Choosing N-representability conditions beyond P, Q and G: the valence electrons of CaSi at 4.05 Å

CaSi, with its nuclei 4.05 Å apart along z. We keep 6 electrons in 8 delocalized ROHF/def2-SVP orbitals of the triplet, named by their main parts, and freeze the other 28. Filled in the mean field: 1 = s(Si), 2 = s(Ca). Half filled: 3 = px(Si), 4 = py(Si). Empty: 5 = pz(Si) − pz(Ca), 6 = px(Ca), 7 = py(Ca), 8 = pz(Si) + pz(Ca).

H = Σ h_pq E_pq + ½ Σ (pq|rs)(E_pq E_rs − δ_qr E_ps), where E_pq = a_p†a_q + b_p†b_q, and a and b annihilate up and down electrons. Our bounds are for this finite model, defined by these rounded integrals, with h_pq = h_qp, (pq|rs) = (qp|rs) = (rs|pq) and all others zero. Repulsion integrals under 6 were replaced by their mean field. All energies are in millihartree.
h11 = −1850, h22 = −981, h33 = −1497, h44 = −1497, h55 = −1249, h66 = −797, h77 = −797, h88 = −1083, h12 = 43, h15 = 12, h18 = 92, h25 = 227, h28 = −13, h36 = 44, h47 = 44, h58 = −309
(11|11) = 403, (11|22) = 147, (11|33) = 360, (11|44) = 360, (11|55) = 267, (11|66) = 125, (11|77) = 125, (11|88) = 240, (22|22) = 209, (22|33) = 141, (22|44) = 141, (22|55) = 176, (22|66) = 213, (22|77) = 213, (22|88) = 189, (33|33) = 355, (33|44) = 315, (33|55) = 238, (33|66) = 123, (33|77) = 122, (33|88) = 215, (44|44) = 355, (44|55) = 238, (44|66) = 122, (44|77) = 123, (44|88) = 215, (55|55) = 233, (55|66) = 162, (55|77) = 162, (55|88) = 219, (66|66) = 242, (66|77) = 212, (66|88) = 179, (77|77) = 242, (77|88) = 179, (88|88) = 220
(12|12) = 9, (13|13) = 77, (14|14) = 77, (15|15) = 50, (18|18) = 34, (25|25) = 40, (26|26) = 46, (27|27) = 46, (28|28) = 29, (34|34) = 20, (35|35) = 13, (38|38) = 9, (45|45) = 13, (48|48) = 9, (56|56) = 8, (57|57) = 8, (58|58) = 72, (67|67) = 15, (68|68) = 11, (78|78) = 11
(11|12) = −20, (11|15) = 8, (11|18) = −28, (11|25) = −68, (11|28) = −6, (11|36) = −18, (11|47) = −18, (11|58) = 109, (22|12) = 10, (22|15) = −16, (22|18) = −7, (22|25) = 9, (22|28) = 16, (22|58) = −29, (33|12) = −17, (33|15) = 6, (33|18) = −22, (33|25) = −59, (33|36) = −17, (33|47) = −14, (33|58) = 88, (44|12) = −17, (44|15) = 6, (44|18) = −22, (44|25) = −59, (44|36) = −14, (44|47) = −17, (44|58) = 88, (55|18) = −13, (55|25) = −28, (55|36) = −6, (55|47) = −6, (55|58) = 39, (66|12) = 11, (66|15) = −15, (66|18) = −6, (66|25) = 19, (66|28) = 17, (66|36) = 7, (66|47) = 6, (66|58) = −37, (77|12) = 11, (77|15) = −15, (77|18) = −6, (77|25) = 19, (77|28) = 17, (77|36) = 6, (77|47) = 7, (77|58) = −37, (88|15) = −13, (88|18) = −19, (88|25) = −19, (88|58) = 21
(12|15) = −18, (12|18) = −9, (12|28) = 7, (12|58) = −13, (13|16) = −6, (13|26) = 8, (14|17) = −6, (14|27) = 8, (15|18) = 35, (15|28) = −12, (15|58) = 12, (18|58) = −6, (25|28) = −15, (25|58) = −41, (26|56) = 11, (26|68) = 9, (27|57) = 11, (27|78) = 9, (35|38) = 8, (36|58) = −9, (45|48) = 8, (47|58) = −9

How cheaply can we bound the energy E of the lowest triplet to within 0.7? The variational 2-RDM (two-electron reduced density matrix) lower bound, or bootstrap, is a semidefinite program. Its unknowns are the one- and two-body moments (expectation values), and it minimizes ⟨H⟩ under conditions that the true state meets. The moments that it finds, the minimizer, need not be those of any state. They can be taken real, and averaged over spin rotations and the changes of orbitals' signs that leave H unchanged. For an open shell, averaging over rotations makes the program smaller but the bound weaker. We start with the sum rules ⟨N⟩ = 6, ⟨E_pq N⟩ = 6⟨E_pq⟩ and ⟨S²⟩ = 2, and with ⟨O†O⟩ ≥ 0 for every O that removes two electrons (the P condition), adds two (Q) or moves one (G). At each step we try further conditions, going on to larger ones, up to a limit, if none gains much. We shortlist them by their results, and from that list keep the cheapest that meets the target, or else the cheapest that gains at least two thirds as much as the best.

For orbital 1, say, α1 = a1†a1, β1 = b1†b1, α1′ = 1 − α1, n1 = E11, m1 = 2 − n1, q1 = n1 − 1, S1 is its spin, and z1, s1 and d1 project on zero, single and double occupation. A configuration lists the number of electrons in each orbital. The upper bound comes from a trial state, here the lowest triplet eigenvector, at −5364.83. Its main configurations, with their weights rounded down, are 22110000 90.0%, 20112000 2.4%, 20110200 2.0%, 20110020 2.0%, 20111001 1.1%, 02112000 0.63%. Numbers are computed in floating point unless they are called proved. Proved bounds are rounded outwards. Unproved energies and gains can be off by 1 in their last digit, as we round them so that they add up. Working uses the printed numbers, an expectation value given without working uses the unrounded moments, and a 0 may be a small number rounded.

Step 1. P, Q and G give −5381.13, which leaves a gap of 16.30. We show a few of the moments, rounded, in units of 10⁻³. We mostly pick ones that differ a lot from the trial state's, or that a test below depends on.
moment | meaning | trial state | minimizer
n5 | electrons in orbital 5 | 85 | 641
s3 | px(Si) singly occupied | 999 | 718
z1 | s(Si) empty | 16 | 44
S1·S3 | spin correlation of s(Si) and px(Si) | 0 | 16
S1·S4 | spin correlation of s(Si) and py(Si) | 0 | 16
E82 | an electron from s(Ca) to orbital 8 | −12 | −129
E85 | an electron from orbital 5 to orbital 8 | −17 | 156
Against the trial state, the minimizer changes the terms of H that move no electrons by +52.1. Among the others, it saves most on moving an electron from orbital 5 to orbital 8 (−22.8), then an electron from s(Ca) to orbital 8 (−16.9), then a pair from s(Si) to px(Si) (−9.8).

Erdahl's T1 condition is ⟨O†O + OO†⟩ ≥ 0 for any sum O of products of three annihilators. The three-body terms cancel. T2 is like T1, but for products of a creator followed by two annihilators. The negative eigenvalues of the whole T1 matrix, over spin orbitals, add up to −637 in those units, with most weight on products of the orbitals 255 (11%), 258 (9%), 158 (9%) and 134 (4%). Those of T2 add up to −3027, led by 2†25 (4%), 2†23 (3%), 2†24 (3%) and 2†28 (3%).

To find the numbered tests, we scan thousands of simple inequalities at the minimizer, and pick a few that it breaks, favouring short ones with a large estimated gain.

(1) While s(Si) holds one electron, the other orbitals have spin ½ or 3/2, to make 1 in all. Then S1·S = ½(S² + S1² − (S − S1)²) is 1 or −½. So S1·S ≤ s1.
⟨S1·S⟩ = ⟨¾ s1 + S1·S2 + S1·S3 + S1·S4 + S1·S5 + S1·S6 + S1·S7 + S1·S8⟩ = ¾(3) + (−4) + 16 + 16 + 6 + 0 + 0 + 3 ≈ 39
⟨s1 − S1·S⟩ = 3 − 39 = −36, which is impossible. The trial state gives 1.7.

(2) An odd number of electrons in py(Si) leaves a net spin. With Y = q4 and T = 2 S1 − S4, Y + 2Tz is odd, so its square is at least 1, and averaging over rotations gives 3Y² + 4T² ≥ 3.
⟨Y²⟩ = ⟨1 − s4⟩ = 1000 − 718 = 282
⟨T²⟩ = ⟨3 s1 + ¾ s4 − 4 S1·S4⟩ = 3(3) + ¾(718) − 4(16) = 483.5
⟨3Y² + 4T² − 3⟩ = 3(282) + 4(483.5) − 3000 = −220, which is impossible. The trial state gives 32.

T2′ extends T2 by letting each of its two squares add its own single annihilators, on any of the same orbitals, to O. Braces limit O to some orbitals. Three sets in braces give the orbitals for each of O's three factors. Doublet or quartet limits O to that spin. We can ask that a few orbitals have a positive reduced density matrix, with only the electron numbers and spins that the other orbitals can complete. Its higher moments are new unknowns, shared with any other condition on those orbitals.
A condition's cost is its number of Lagrange multipliers: one for an equation or inequality, and r(r + 1)/2 for each spin block with r rows, which makes 6304 for P, Q and G. Its least eigenvalue is that of its matrix at the current minimizer, in the moments' units, with a row for each distinct product of operators. Its gain is the rise in the bound when we add it and solve again. A density matrix has a row for each allowed state. Higher moments are chosen to make the least eigenvalue as large as possible, even where kept conditions share them.
To search for good orbitals for a type of condition, we estimate the gains of many choices, solve with up to three of the most promising, and list the best. Other candidates may just take the orbitals of a numbered test. In all we solve with 11 conditions, and list 8.
condition | cost | least eigenvalue | gain
(2) alone | 1 | – | 0.76
(1) alone | 1 | – | 1.64
density matrix of {1,4} | 15 | −7.7 | 1.32
doublet T2 on {1,7}†{1}{2,3,4,5,8} | 210 | −23 | 3.73
T2 on {1,3,4} | 423 | −21 | 2.81
quartet T1 on {1,2,3,4,5,6,8} | 630 | −13 | 0.14
T1 on {1}{1,3,4,5,8}{2,3,4,6,8} | 771 | −17 | 2.54
T2′ on {1,2,5,8}†{1}{3,5,6,8} | 1126 | −25 | 3.01
We keep doublet T2 on {1,7}†{1}{2,3,4,5,8}, and the gap falls to 12.57.

Step 2.
moment | meaning | trial state | minimizer
n5 | electrons in orbital 5 | 85 | 655
q3 | excess electrons in px(Si) | 0 | −291
s3 | px(Si) singly occupied | 999 | 696
m2n5 | holes in s(Ca) times electrons in orbital 5 | 129 | 334
E85 | an electron from orbital 5 to orbital 8 | −17 | 161

The negative eigenvalues of T1 add up to −523, led by 255 (13%), 258 (9%), 158 (6%) and 134 (5%). Those of T2 add up to −2380, led by 2†25 (4%), 2†28 (3%), 2†18 (3%) and 8†58 (2%).

(3) X = m1 − q3 − q4, or 4 less the electrons in s(Si), px(Si) and py(Si), takes integer values, so X² ≥ X.
⟨X⟩ = ⟨m1 − q3 − q4⟩ = 62 − (−291) − (−273) = 626
⟨X²⟩ = ⟨2 + m1 + 2 z1 − s3 − s4 − 2 m1q3 − 2 m1q4 + 2 q3q4⟩ = 2000 + 62 + 2(29) − 696 − 715 − 2(27) − 2(18) + 2(−61) = 497
⟨½X(X − 1)⟩ = ½(497) − ½(626) = −64.5, which is impossible. The trial state gives 15.6. Mixing in 64.5/80.1 ≈ 81% of the trial state would repair it, so alone it can close at most that much of the gap.

(4) An odd number of electrons in s(Ca), px(Ca) and py(Ca) leaves a net spin. With Y = m2 − 2 n5 − n6 − n7 + 1 and T = S2 + S6 − S7, Y + 2Tz is odd, so 3Y² + 4T² ≥ 3.
⟨Y²⟩ = ⟨1 + 3 m2 − n6 − n7 + 2 z2 + 8 d5 + 2 d6 + 2 d7 − 4 m2n5 − 2 m2n6 − 2 m2n7 + 4 n5n6 + 4 n5n7 + 2 n6n7⟩ = 1000 + 3(253) − 55 − 51 + 2(94) + 8(34) + 2(24) + 2(23) − 4(334) − 2(106) − 2(99) + 4(37) + 4(30) + 2(3) = 735
⟨T²⟩ = ⟨¾ s2 + ¾ s6 + ¾ s7 + 2 S2·S6 − 2 S2·S7 − 2 S6·S7⟩ = ¾(66) + ¾(8) + ¾(5) + 2(−1) − 2(0) − 2(0) ≈ 57
⟨3Y² + 4T² − 3⟩ = 3(735) + 4(57) − 3000 = −567, which is impossible. The trial state gives 238. So alone it can close at most 567/805 ≈ 70% of the gap.

Three-positivity is ⟨O†O⟩ ≥ 0 for every O with terms of degree one and three, with the three-body moments as new unknowns.
We solve with 21 conditions, and list 12. From a long list like this one we also drop some at random, but never the best of all.
condition | cost | least eigenvalue | gain
(4) alone | 1 | – | 0.27
(3) alone | 1 | – | 0.84
density matrix of {1,3,4} | 104 | −2.4 | 1.75
doublet T2 on {1,5,8}†{1,8}{2,5,8} | 561 | −13 | 0.98
density matrix of {2,5,6,7} | 879 | −0.58 | 1.19
three-positivity on {2,5,8} | 1094 | −15 | 1.75
T2′ on {1,2,5,8}†{1}{3,5,6,8} | 1126 | −9.7 | 1.02
T1 on {1,3,8}{1,3,4,8}{2,3,4,5,8} | 1411 | −15 | 1.80
T2′ on {1,2,5,8}†{1,2,5}{1,2,5,8} | 2646 | −28 | 3.34
T1 on {1,2,3,4,5,8} | 2695 | −43 | 2.62
T1 on {1,2,5,6,7,8} | 2695 | −42 | 1.48
T2′ on {1,2,5,8} | 2928 | −29 | 3.40
We keep T2′ on {1,2,5,8}†{1,2,5}{1,2,5,8}, and the gap falls to 9.23.

Step 3. The unit is now 10⁻⁴.
moment | meaning | trial state | minimizer
n5 | electrons in orbital 5 | 849 | 5534
q3 | excess electrons in px(Si) | 4 | −2462
q4 | excess electrons in py(Si) | 4 | −2218
s3 | px(Si) singly occupied | 9995 | 7449
E85 | an electron from orbital 5 to orbital 8 | −172 | 1426

The negative eigenvalues of T1 add up to −3704, led by 255 (10%), 135 (7%), 145 (7%) and 226 (7%). Those of T2 add up to −15385, led by 2†23 (5%), 2†24 (3%), 7†47 (3%) and 6†36 (3%).

(5) X = −q3 − q4, or 2 less the electrons in px(Si) and py(Si), takes integer values, so X² ≥ X.
⟨X⟩ = ⟨−q3 − q4⟩ = −(−2462) − (−2218) = 4680
⟨X²⟩ = ⟨2 − s3 − s4 + 2 q3q4⟩ = 20000 − 7449 − 7694 + 2(−539) = 3779
⟨½X(X − 1)⟩ = ½(3779) − ½(4680) = −450.5, which is impossible. The trial state gives 9.4.

We solve with 12 conditions, and list 10.
condition | cost | least eigenvalue | gain
(5) alone | 1 | – | 0.15
density matrix of {3,4} | 15 | −56 | 0.15
quartet T1 | 1596 | −18 | 0.01
density matrices of {1,2,3,6} and {1,2,4,7} | 1758 | −3.3 | 2.53
T2 on {1,2,3,6} | 2380 | −118 | 0.55
T2′ on {1,2,5,8} | 2928 | −21 | 0.06
doublet T2 on {1,6,7}†{1,3,4,5}{3,4,6,7} | 3570 | −105 | 0.33
T1 on {1,2,4,5,6,7,8} | 6958 | −224 | 1.24
quartet T2 on {1,2,3,4,6,7}†{1,3,4,5,6,7}{2,3,4,5,6,7} | 8001 | −122 | 0.95
T2 on {1,2,3,5,6} | 9150 | −142 | 0.73
The last addition has cut the gain of T2′ on {1,2,5,8} from 3.40 to 0.06. We keep the density matrices of {1,2,3,6} and {1,2,4,7}, and the gap falls to 6.70.

Step 4.
moment | meaning | trial state | minimizer
n5 | electrons in orbital 5 | 849 | 5364
s3 | px(Si) singly occupied | 9995 | 7485
S4·S5 | spin correlation of py(Si) and orbital 5 | 3 | 917
E85 | an electron from orbital 5 to orbital 8 | −172 | 1350
E45E84 | electrons from orbital 5 to py(Si) and from py(Si) to orbital 8 | 75 | −863
Against the trial state, the minimizer changes the terms of H that move no electrons by +37.3. Among the others, it saves most on moving an electron from orbital 5 to orbital 8 (−19.0), then an electron from s(Ca) to orbital 8 (−11.1), then an electron from s(Ca) to orbital 5 (−6.0).

The negative eigenvalues of T1 add up to −2657, led by 255 (12%), 158 (10%), 135 (8%) and 145 (8%). Those of T2 add up to −9327, led by 2†23 (5%), 2†24 (5%), 2†25 (3%) and 6†36 (3%).

(6) This tests the amplitude for moving an electron from orbital 5 to orbital 8 with the T1 operators u = a1a4b5, v = a1b4a5, w = a1a4b8 and x = a1b4a8, writing (u,v) for ⟨u†v + vu†⟩.
(u,u) = ⟨α1α4β5 + α1′α4′β5′⟩ = ⟨¼ m1 + ¼ n5 − ¼ m1q4 − ¼ m1n5 + ¼ q4n5 + ⅓ S1·S4 − ⅓ S1·S5 − ⅓ S4·S5⟩ = 534
(v,v) = ⟨α1β4α5 + α1′β4′α5′⟩ = ⟨¼ m1 + ¼ n5 − ¼ m1q4 − ¼ m1n5 + ¼ q4n5 − ⅓ S1·S4 + ⅓ S1·S5 − ⅓ S4·S5⟩ = 518
(w,w) = ⟨α1α4β8 + α1′α4′β8′⟩ = ⟨¼ m1 + ¼ n8 − ¼ m1q4 − ¼ m1n8 + ¼ q4n8 + ⅓ S1·S4 − ⅓ S1·S8 − ⅓ S4·S8⟩ = 137
(x,x) = ⟨α1β4α8 + α1′β4′α8′⟩ = ⟨¼ m1 + ¼ n8 − ¼ m1q4 − ¼ m1n8 + ¼ q4n8 − ⅓ S1·S4 + ⅓ S1·S8 − ⅓ S4·S8⟩ = 136
(u,v) = ⟨−a4†b5†b4a5⟩ = ⟨⅔ S4·S5⟩ = 612
(u,w) = ⟨−b8†b5α1′ + b8†b5α4⟩ = ⟨⅓ E85 − ⅓ E85m1 + ⅓ E85q4 + ⅙ E81E15 + ⅙ E45E84⟩ = 57
(u,x) = ⟨−a8†b4†b5a4⟩ = ⟨−⅙ E85 − ⅙ E85q4 − ⅓ E45E84⟩ = 145
(v,w) = ⟨−a4†b8†b4a5⟩ = ⟨−⅙ E85 − ⅙ E85q4 − ⅓ E45E84⟩ = 145
(v,x) = ⟨−a8†a5α1′ + a8†a5β4⟩ = ⟨⅓ E85 − ⅙ E85m1 + ⅓ E85q4 − ⅙ E81E15 + ⅙ E45E84⟩ = 63
(w,x) = ⟨−a4†b8†b4a8⟩ = ⟨⅔ S4·S8⟩ = 122
For O = 2u − 2v + w − x, (O,O) = 4(534) + 4(518) + 137 + 136 − 8(612) + 4(57) − 4(145) − 4(145) + 4(63) − 2(122) = −1339, which is impossible. The trial state gives 718. So alone it can close at most 1339/2057 ≈ 65% of the gap.

condition | cost | least eigenvalue | gain
(6) alone | 1 | – | 0.36
(6) with any coefficients | 10 | −134 | 0.44
doublet T2 on {5,6,7,8}†{3,4}{5,6,7,8} | 2080 | −131 | 0.22
T1 on {1,2,4,5,6,7,8} | 6958 | −185 | 1.36
T2 on {2,4,5,7,8} | 9150 | −117 | 0.33
T2′ on {2,3,4,5,6,8}†{5,6}{2,3,4,6,8} | 9486 | −86 | 0.32
T2′ on {2,5,6,7,8} | 10455 | −127 | 1.51
all of T1 | 15792 | −210 | 2.01
T2′ on {2,5,6,7,8}†{2,5,7}{2,3,4,5,6,7,8} | 18960 | −122 | 1.87
doublet T2 on {2,4,5,6,7,8}†{5,6,7,8}{2,3,4,5,8} | 23436 | −141 | 0.63
We keep T1 on {1,2,4,5,6,7,8}, and the gap falls to 5.34.

Step 5.
moment | meaning | trial state | minimizer
n5 | electrons in orbital 5 | 849 | 4390
s3 | px(Si) singly occupied | 9995 | 7313
q3n5 | excess electrons in px(Si) times electrons in orbital 5 | −1 | −1957
S3·S5 | spin correlation of px(Si) and orbital 5 | 3 | 600
E85 | an electron from orbital 5 to orbital 8 | −172 | 1012

The negative eigenvalues of T1 add up to −670, led by 135 (24%), 134 (20%), 133 (15%) and 255 (8%). Those of T2 add up to −7751, led by 6†46 (4%), 7†46 (3%), 6†36 (3%) and 7†47 (3%).

(7) This tests the amplitude for moving an electron from orbital 5 to orbital 8 with the T1 operators u = a1a3b5, v = a1b3a5, w = a1a3b8 and x = a1b3a8.
(u,u) = ⟨α1α3β5 + α1′α3′β5′⟩ = ⟨¼ m1 + ¼ n5 − ¼ m1q3 − ¼ m1n5 + ¼ q3n5 + ⅓ S1·S3 − ⅓ S1·S5 − ⅓ S3·S5⟩ = 349
(v,v) = ⟨α1β3α5 + α1′β3′α5′⟩ = ⟨¼ m1 + ¼ n5 − ¼ m1q3 − ¼ m1n5 + ¼ q3n5 − ⅓ S1·S3 + ⅓ S1·S5 − ⅓ S3·S5⟩ = 336
(w,w) = ⟨α1α3β8 + α1′α3′β8′⟩ = ⟨¼ m1 + ¼ n8 − ¼ m1q3 − ¼ m1n8 + ¼ q3n8 + ⅓ S1·S3 − ⅓ S1·S8 − ⅓ S3·S8⟩ = 91
(x,x) = ⟨α1β3α8 + α1′β3′α8′⟩ = ⟨¼ m1 + ¼ n8 − ¼ m1q3 − ¼ m1n8 + ¼ q3n8 − ⅓ S1·S3 + ⅓ S1·S8 − ⅓ S3·S8⟩ = 92
(u,v) = ⟨−a3†b5†b3a5⟩ = ⟨⅔ S3·S5⟩ = 400
(u,w) = ⟨−b8†b5α1′ + b8†b5α3⟩ = ⟨⅓ E85 − ⅓ E85m1 + ⅓ E85q3 + ⅙ E81E15 + ⅙ E35E83⟩ = 1
(u,x) = ⟨−a8†b3†b5a3⟩ = ⟨−⅙ E85 − ⅙ E85q3 − ⅓ E35E83⟩ = 64
(v,w) = ⟨−a3†b8†b3a5⟩ = ⟨−⅙ E85 − ⅙ E85q3 − ⅓ E35E83⟩ = 64
(v,x) = ⟨−a8†a5α1′ + a8†a5β3⟩ = ⟨⅓ E85 − ⅙ E85m1 + ⅓ E85q3 − ⅙ E81E15 + ⅙ E35E83⟩ = 6
(w,x) = ⟨−a3†b8†b3a8⟩ = ⟨⅔ S3·S8⟩ = 81
For O = 2u − 2v + w − x, (O,O) = 4(349) + 4(336) + 91 + 92 − 8(400) + 4(1) − 4(64) − 4(64) + 4(6) − 2(81) = −923, which is impossible. The trial state gives 718.

condition | cost | least eigenvalue | gain
(7) with any coefficients | 10 | −93 | 0.29
T2 on {2,4,5,7,8} | 9150 | −111 | 0.27
all of T1 | 15792 | −107 | 0.65
three-positivity on {2,5,6,7,8} | 21330 | −61 | 2.23
We keep three-positivity on {2,5,6,7,8}, and the gap falls to 3.11.

Step 6.
moment | meaning | trial state | minimizer
n5 | electrons in orbital 5 | 849 | 3063
s3 | px(Si) singly occupied | 9995 | 8402
S3·S5 | spin correlation of px(Si) and orbital 5 | 3 | 458
E85 | an electron from orbital 5 to orbital 8 | −172 | 539
E85q3 | an electron from orbital 5 to orbital 8, times excess electrons in px(Si) | 0 | −457

The negative eigenvalues of T1 add up to −418, led by 135 (35%), 134 (20%), 133 (14%) and 138 (10%). Those of T2 add up to −5802, led by 6†46 (7%), 7†37 (6%), 7†46 (4%) and 6†37 (3%).

(8) This tests the amplitude for moving an electron from orbital 5 to orbital 8 with the T1 operators u = a1a3b5, v = a1a3b8, w = a1b3a5 and x = a1b3a8.
(u,u) = ⟨α1α3β5 + α1′α3′β5′⟩ = ⟨¼ m1 + ¼ n5 − ¼ m1q3 − ¼ m1n5 + ¼ q3n5 + ⅓ S1·S3 − ⅓ S1·S5 − ⅓ S3·S5⟩ = 258
(v,v) = ⟨α1α3β8 + α1′α3′β8′⟩ = ⟨¼ m1 + ¼ n8 − ¼ m1q3 − ¼ m1n8 + ¼ q3n8 + ⅓ S1·S3 − ⅓ S1·S8 − ⅓ S3·S8⟩ = 81
(w,w) = ⟨α1β3α5 + α1′β3′α5′⟩ = ⟨¼ m1 + ¼ n5 − ¼ m1q3 − ¼ m1n5 + ¼ q3n5 − ⅓ S1·S3 + ⅓ S1·S5 − ⅓ S3·S5⟩ = 243
(x,x) = ⟨α1β3α8 + α1′β3′α8′⟩ = ⟨¼ m1 + ¼ n8 − ¼ m1q3 − ¼ m1n8 + ¼ q3n8 − ⅓ S1·S3 + ⅓ S1·S8 − ⅓ S3·S8⟩ = 78
(u,v) = ⟨−b8†b5α1′ + b8†b5α3⟩ = ⟨⅓ E85 − ⅓ E85m1 + ⅓ E85q3 + ⅙ E81E15 + ⅙ E35E83⟩ = −40
(u,w) = ⟨−a3†b5†b3a5⟩ = ⟨⅔ S3·S5⟩ = 305
(u,x) = ⟨−a8†b3†b5a3⟩ = ⟨−⅙ E85 − ⅙ E85q3 − ⅓ E35E83⟩ = 18
(v,w) = ⟨−a3†b8†b3a5⟩ = ⟨−⅙ E85 − ⅙ E85q3 − ⅓ E35E83⟩ = 18
(v,x) = ⟨−a3†b8†b3a8⟩ = ⟨⅔ S3·S8⟩ = 71
(w,x) = ⟨−a8†a5α1′ + a8†a5β3⟩ = ⟨⅓ E85 − ⅙ E85m1 + ⅓ E85q3 − ⅙ E81E15 + ⅙ E35E83⟩ = −35
For O = u + v − w − x, (O,O) = 258 + 81 + 243 + 78 + 2(−40) − 2(305) − 2(18) − 2(18) − 2(71) + 2(−35) = −314, which is impossible. The trial state gives 96. So alone it can close at most 314/410 ≈ 77% of the gap.

We solve with 12 conditions, and list 9.
condition | cost | least eigenvalue | gain
(8) alone | 1 | – | 0.22
T1 on {3}{1,5}{1,2,8} | 81 | −90 | 0.29
T1 on {1,3,5,8} | 220 | −88 | 0.28
density matrix of {3,5,6,8} | 879 | −4.4 | 0.22
three-positivity on {3,5,6,8} | 5732 | −93 | 0.15
all of T1 | 15792 | −95 | 0.47
doublet T2 on {2,5,6,7,8}†{2,3,4,6,8}{3,5,6,7,8} | 21115 | −161 | 0.39
three-positivity on {3,4,5,6,8} | 21330 | −93 | 0.29
quartet T2 | 25200 | −129 | 0.40
We keep all of T1, and the gap falls to 2.64.

Step 7.
moment | meaning | trial state | minimizer
n5 | electrons in orbital 5 | 849 | 2843
s3 | px(Si) singly occupied | 9995 | 8850
S3·S5 | spin correlation of px(Si) and orbital 5 | 3 | 418
S4·S5 | spin correlation of py(Si) and orbital 5 | 3 | 418
E85 | an electron from orbital 5 to orbital 8 | −172 | 458
Against the trial state, the minimizer changes the terms of H that move no electrons by +18.45. Among the others, it saves most on moving an electron from orbital 5 to orbital 8 (−9.90), then an electron from s(Ca) to orbital 8 (−4.42).

The whole T1 matrix has hardly any negative part. The negative eigenvalues of T2 add up to −4942, led by 6†46 (7%), 7†37 (7%), 6†37 (4%) and 7†46 (4%).

(9) While orbital 5 holds one electron, the other orbitals have spin ½ or 3/2, to make 1 in all. Then S5·S = ½(S² + S5² − (S − S5)²) is 1 or −½. So S5·S ≤ s5.
⟨S5·S⟩ = ⟨¾ s5 + S1·S5 + S2·S5 + S3·S5 + S4·S5 + S5·S6 + S5·S7 + S5·S8⟩ = ¾(2073) + (−19) + (−50) + 418 + 418 + (−8) + (−8) + (−96) ≈ 2210
⟨s5 − S5·S⟩ = 2073 − 2210 = −137, which is impossible. The trial state gives 200. So alone it can close at most 137/337 ≈ 41% of the gap.

condition | cost | least eigenvalue | gain
(9) alone | 1 | – | 0.08
(9) for every choice of orbitals | 8 | – | 0.10
quartet T1 | 1596 | 2.8 | 0.00
quartet T2 | 25200 | −111 | 0.34
T2′ on {2,5,6,7,8}†{2,3,4,5,7}{1,3,4,5,6,7,8} | 48916 | −150 | 0.96
doublet T2 on {2,3,4,5,6,7,8} | 58996 | −154 | 0.70
We keep T2′ on {2,5,6,7,8}†{2,3,4,5,7}{1,3,4,5,6,7,8}, and the gap falls to 1.68.

Step 8.
moment | meaning | trial state | minimizer
n5 | electrons in orbital 5 | 849 | 2297
q3 | excess electrons in px(Si) | 4 | −810
s3 | px(Si) singly occupied | 9995 | 9120
E82 | an electron from s(Ca) to orbital 8 | −118 | −384
E85 | an electron from orbital 5 to orbital 8 | −172 | 277

The negative eigenvalues of T2 add up to −474, led by 1†12 (14%), 6†36 (8%), 1†13 (6%) and 1†15 (5%).

We solve with 5 conditions, and list 4.
condition | cost | least eigenvalue | gain
three-positivity on {1,2,5,8} | 5732 | −15 | 0.37
T2′ on {1,2,3,5,8}†{1,5,6,8}{1,2,3,5,8} | 16513 | −11 | 0.06
T2 on {1,2,3,5,6,8} | 27531 | −23 | 0.06
doublet T2 on {2,3,4,5,6,7,8} | 58996 | −10 | 0.02
We keep three-positivity on {1,2,5,8}, and the gap falls to 1.31.

We stop here, at our limit of eight steps.

These eight additions cost 103342, and fall short of the target. Leaving out each addition in turn would lose 0.00, 0.00, 1.05, 0.00, 0.86, 0.34, 0.76 and 0.37. For comparison, P, Q and G would leave 10.90 with all of T1 at a cost of 15792, or 2.27 with all of T2′ at a cost of 164856.

For the member of the multiplet with Sz = S, which S₊ annihilates, instead of the average over rotations, P, Q and G alone would cost 18200 and leave an energy gap of 5.82.

For the conditions that we kept, the Lagrange multipliers write H as a constant plus terms with nonnegative expectation values (a sum-of-squares certificate, too long to print). Rounding them and the trial state, checking in exact arithmetic and rounding the result outwards proves −5366.14 ≤ E ≤ −5364.82.
Evaluating the certificate in the trial state shows where the remaining gap is, rounded so as to add up: 0.06 in P, 0.04 in Q, 0.10 in G, 0.30 in the density matrices of {1,2,3,6} and {1,2,4,7}, 0.10 in three-positivity on {2,5,6,7,8}, 0.23 in all of T1, 0.27 in T2′ on {2,5,6,7,8}†{2,3,4,5,7}{1,3,4,5,6,7,8} and 0.21 in three-positivity on {1,2,5,8}. The other conditions have under 0.01 each.